Temple's inequality by Wick ordering in two dimensions

(a) A particle in two dimensions has H = −∇² + V with V = x⁴/5 + x²y² + y⁴/4 + y² (ħ²/2m = 1). E₀ is its lowest energy. Enclose E₀ from the mean and variance of H in a Gaussian.
(b) As in (a), with V = x⁴/5 + 2x²y² + y⁴/4 + y².

Bounds are rounded outwards (lower ones down, upper ones up), and energy variances are rounded up. Gaps and percentages come from the rounded numbers as printed.

(a) The ground state is unchanged by every reversal of coordinates that keeps V; let E₁ be the next such level. With V₀ = x² + 9y²/4,
  V − V₀ = (1/5)(x² + 5y²/6 − 5/2)² + (1/9)(y² − 15/8)² + 2x²y²/3 − 105/64
V₀'s first such excited state is the one that grows as x² times its Gaussian, at 1 + 3/2 + 2 + 2 = 13/2, so E₁ ≥ 13/2 − 105/64 > 24/5 = ρ. If E₁ ≥ ρ, then (H − E₀)(H − ρ) ≥ 0, so a state of mean energy η < ρ and variance σ² gives Temple's bounds η − σ²/(ρ − η) ≤ E₀ ≤ η.

If a Gaussian φ² gives x the variance α, the Wick powers :x²: = x² − α, :x³: = x³ − 3αx and :x⁴: = x⁴ − 6αx² + 3α² are orthogonal, with ⟨(:xⁿ:)²⟩ = n!αⁿ. Mixed powers are their products. In them, the constant term of Hφ/φ is η and the rest gives σ².

Take φ = e^(−x²/2 − y²), with variances (1/2, 1/4). Then
  Hφ/φ = x⁴/5 + x²y² + y⁴/4 − x² − 3y² + 3
    = (1/5):x⁴: + :x²y²: + (1/4):y⁴: − (3/20):x²: − (17/8):y²: + 663/320
  σ² = (1/5)²(3/2) + (1/16) + (1/4)²(3/32) + (3/20)²(1/2) + (17/8)²(1/8) ≤ 0.705
with 80% of that from :y²:. So η = 663/320 and E₀ ≥ 663/320 − 0.705/(24/5 − 663/320) > 1.813.

Take φ = e^(−x²/2 − 3y²/4), with variances (1/2, 1/3). Then
  Hφ/φ = x⁴/5 + x²y² + y⁴/4 − x² − 5y²/4 + 5/2
    = (1/5):x⁴: + :x²y²: + (1/4):y⁴: − (1/15):x²: − (1/4):y²: + 119/60
  σ² = (1/5)²(3/2) + (1/9) + (1/4)²(8/27) + (1/15)²(1/2) + (1/4)²(2/9) ≤ 0.206
with 54% of that from :x²y²:. So η = 119/60 and E₀ ≥ 119/60 − 0.206/(24/5 − 119/60) = 96847/50700 > 1.910.

So 1.910 ≤ E₀ ≤ 1.984, a gap of 3.8% of the zero-point energy. Numerically (uncertified) E₀ ≈ 1.9632. On the same scale the lower bounds 1.813 and 1.910 miss it by 7.7% and 2.7%, and the upper bounds 2.072 and 1.984 by 5.5% and 1.1%.

(b) With V₀ = x² + 9y²/4,
  V − V₀ = (1/5)(x² + 5y²/6 − 5/2)² + (1/9)(y² − 15/8)² + 5x²y²/3 − 105/64
V₀'s first such excited state is the one that grows as x² times its Gaussian, at 1 + 3/2 + 2 + 2 = 13/2, so E₁ ≥ 13/2 − 105/64 > 24/5 = ρ.

Take φ = e^(−x²/2 − y²), with variances (1/2, 1/4). Then
  Hφ/φ = x⁴/5 + 2x²y² + y⁴/4 − x² − 3y² + 3
    = (1/5):x⁴: + 2:x²y²: + (1/4):y⁴: + (1/10):x²: − (13/8):y²: + 703/320
  σ² = (1/5)²(3/2) + 2²(1/16) + (1/4)²(3/32) + (1/10)²(1/2) + (13/8)²(1/8) ≤ 0.651
with 51% of that from :y²:. So η = 703/320 and E₀ ≥ 703/320 − 0.651/(24/5 − 703/320) > 1.946.

Take φ = e^(−5x²/8 − 3y²/4), with variances (2/5, 1/3). Then
  Hφ/φ = x⁴/5 + 2x²y² + y⁴/4 − 25x²/16 − 5y²/4 + 11/4
    = (1/5):x⁴: + 2:x²y²: + (1/4):y⁴: − (499/1200):x²: + (1/20):y²: + 6463/3000
  σ² = (1/5)²(384/625) + 2²(16/225) + (1/4)²(8/27) + (499/1200)²(8/25) + (1/20)²(2/9) ≤ 0.384
with 74% of that from :x²y²:. So η = 6463/3000 and E₀ ≥ 6463/3000 − 0.384/(24/5 − 6463/3000) > 2.009.

So 2.009 ≤ E₀ ≤ 2.155, a gap of 6.9% of the zero-point energy. Numerically (uncertified) E₀ ≈ 2.1140. On the same scale the lower bounds 1.946 and 2.009 miss it by 7.9% and 5.0%, and the upper bounds 2.197 and 2.155 by 3.9% and 1.9%.